The vertical singlet–triplet gap of o-xylylene, by partitioning

o-Xylylene, C₈H₈, is the planar ring C(CH₂)–C(CH₂)–CH–CH–CH–CH, numbered 1 to 6 in that order, with C7 on C1 and C8 on C2. The ring atoms lie on a circle in the yz plane, with z pointing from its centre to the middle of C1–C2 and numbers increasing from +z towards +y, and outside bonds are radial (120° angles within substituents). Its bonds, and their symmetric copies, are C1–C2 = 1.52, C2–C3 = 1.46, C3–C4 = 1.36, C4–C5 = 1.45, C1–C7 = 1.36 and C–H = 1.09 Å. Ĥ is the Coulomb Hamiltonian of 8 π electrons (48 more are frozen) in 8 orbitals: π₁² π₂² π₃² π₄² of Hartree–Fock (RHF) in cc-pVDZ, and the 4 virtual π combinations closest to the STO-3G space. Its rounded integrals define a finite-basis problem, not the continuum one. Energies are in mEh, with totals counted from E(RHF) = −307.559 Eh. The Fock levels are π₁ −504 (18% each on C1 and C2), π₂ −387 (19% each on C3 and C6), π₃ −386 (21% each on C4 and C5), π₄ −261 (22% each on C7 and C8), π₅ 143 (21% each on C7 and C8), π₆ 299 (20% each on C3 and C6), π₇ 301 (21% each on C4 and C5) and π₈ 472 (19% each on C1 and C2). Percentages are uncertified weights of orbitals on atoms and, below, of vectors in excitations i → a of the RHF determinant (only the largest are listed). The active orbitals are then relaxed to minimize the mean energy of the two states below (CASSCF), and keep their names.

Bound G = E(triplet) − E(singlet) between the lowest states of each spin in these orbitals (labels in C₂v), from growing sets of perturbatively selected configurations. Bounds are rounded outwards. Widths are taken from the printed bounds; other table entries, intermediate steps and diagnostics use unrounded values.

As an exception, the bounds on G come from the printed bounds on the two energies. The Ritz bound U is rounded up.

Each set starts from the heaviest configuration in its spin's lowest state, as found by an untimed diagonalization. The kept configurations give a Ritz bound U, with residual r. Replacing Ĥ's block among the others by anything smaller gives a lower bound, as a small Schur complement. Two choices are a flat floor q, and a scaled diagonal U + κ(D − U), with D each configuration's mean energy. The best q and κ are found from that whole block, and proved by Cholesky factorizations. For small r, the scaled bound is usually about U − e₂/κ, where e₂ = Σr²/(D − U) is the second-order correction.

The singlet (900 ¹A₁ states) starts from RHF's occupations. Its largest second-order terms are 9.79 (π₃ π₄ → π₅ π₇), 8.61 (π₄² → π₅²) and 7.78 (π₂ π₄ → π₅ π₆). With a residual norm of 262.95 and q = 48, the flat bound is 25.63 − √(22.37² + 262.95²) ≈ −238.3.
kept | ms | U | ‖r‖ | q | flat bound | e₂ | κ | scaled bound | state that limits κ
1 | 420 | 3.3 | 263 | 48 | −238.3 | 92.8 | 0.09 | −225.9 | 43% π₄² → π₅²
6 | 380 | −32.3 | 248 | 132 | −221.4 | 67.3 | 0.24 | −201.8 | 18% π₂ π₄ → π₅²
21 | 350 | −67.7 | 200 | 137 | −208.8 | 36.5 | 0.28 | −181.5 | 17% π₂ π₄ → π₅²
67 | 400 | −101.9 | 108 | 147 | −181.2 | 7.82 | 0.33 | −131.7 | 17% π₂ π₄ → π₅²
175 | 500 | −108.3 | 66.4 | 240 | −126.6 | 2.66 | 0.47 | −114.9 | 3.7% π₁ π₄² → π₅ π₆²
405 | 890 | −111.32 | 22.5 | 327 | −112.75 | 0.279 | 0.59 | −111.84 | 1.9% π₂² π₄² → π₅² π₇ π₈
With 175 kept, the scaled bound is 3.3 under the uncertified −111.643, and the flat one 15. Plain U − e₂ is no bound: with 1 kept it gives −89.5, above that −111.643.

The triplet (1184 ³B₂ states) starts from π₄ → π₅. Left outside is a state that is 46% π₂ → π₅, too low for a useful κ. With a residual norm of 249.50 and q = 34, the flat bound is 58.73 − √(24.73² + 249.50²) ≈ −192.0.
kept | ms | U | ‖r‖ | q | flat bound | e₂ | κ | scaled bound | state that limits κ
1 | 400 | 83.5 | 249 | 34 | −192.0 | – | – | – | 46% π₂ → π₅
8 | 490 | 46.6 | 237 | 37 | −200.9 | – | – | – | 45% π₂ → π₅
23 | 830 | 19.8 | 213 | 39 | −197.1 | 49.0 | 0.06 | −177.5 | 44% π₂ → π₅
81 | 830 | −18.6 | 141 | 297 | −85.6 | 17.0 | 0.38 | −67.4 | 7.9% π₁ π₄² → π₅² π₇
223 | 770 | −33.7 | 89.6 | 348 | −61.2 | 5.74 | 0.48 | −48.3 | 3.6% π₂² π₄² → π₅² π₆ π₇
533 | 1800 | −39.8 | 48.1 | 392 | −47.1 | 1.43 | 0.59 | −42.7 | 2.5% π₁² π₂ → π₆ π₇ π₈
With 223 kept, the scaled bound is 6.7 under the uncertified −41.634, and the flat one 20. Plain U − e₂ is no bound: with 23 kept it gives −29.2, above that −41.634. Ignoring the signs outside the kept 223, as Gershgorin's discs do, would cut κ from 0.48 to −0.81.

Factorizations show that no other symmetry of either spin in this space falls below its bound. Row by row, with the better lower bound, G lies in [−195.3, 309.4], [−168.6, 248.4], [−109.8, 201.3], [34.5, 113.1], [60.0, 81.2] and [68.62, 72.04]. The last is [1.867, 1.961] eV, with a width of 4.9% of the uncertified |G| = 70.01 mEh. In this space the singlet is lower, as row 4 is the first to show.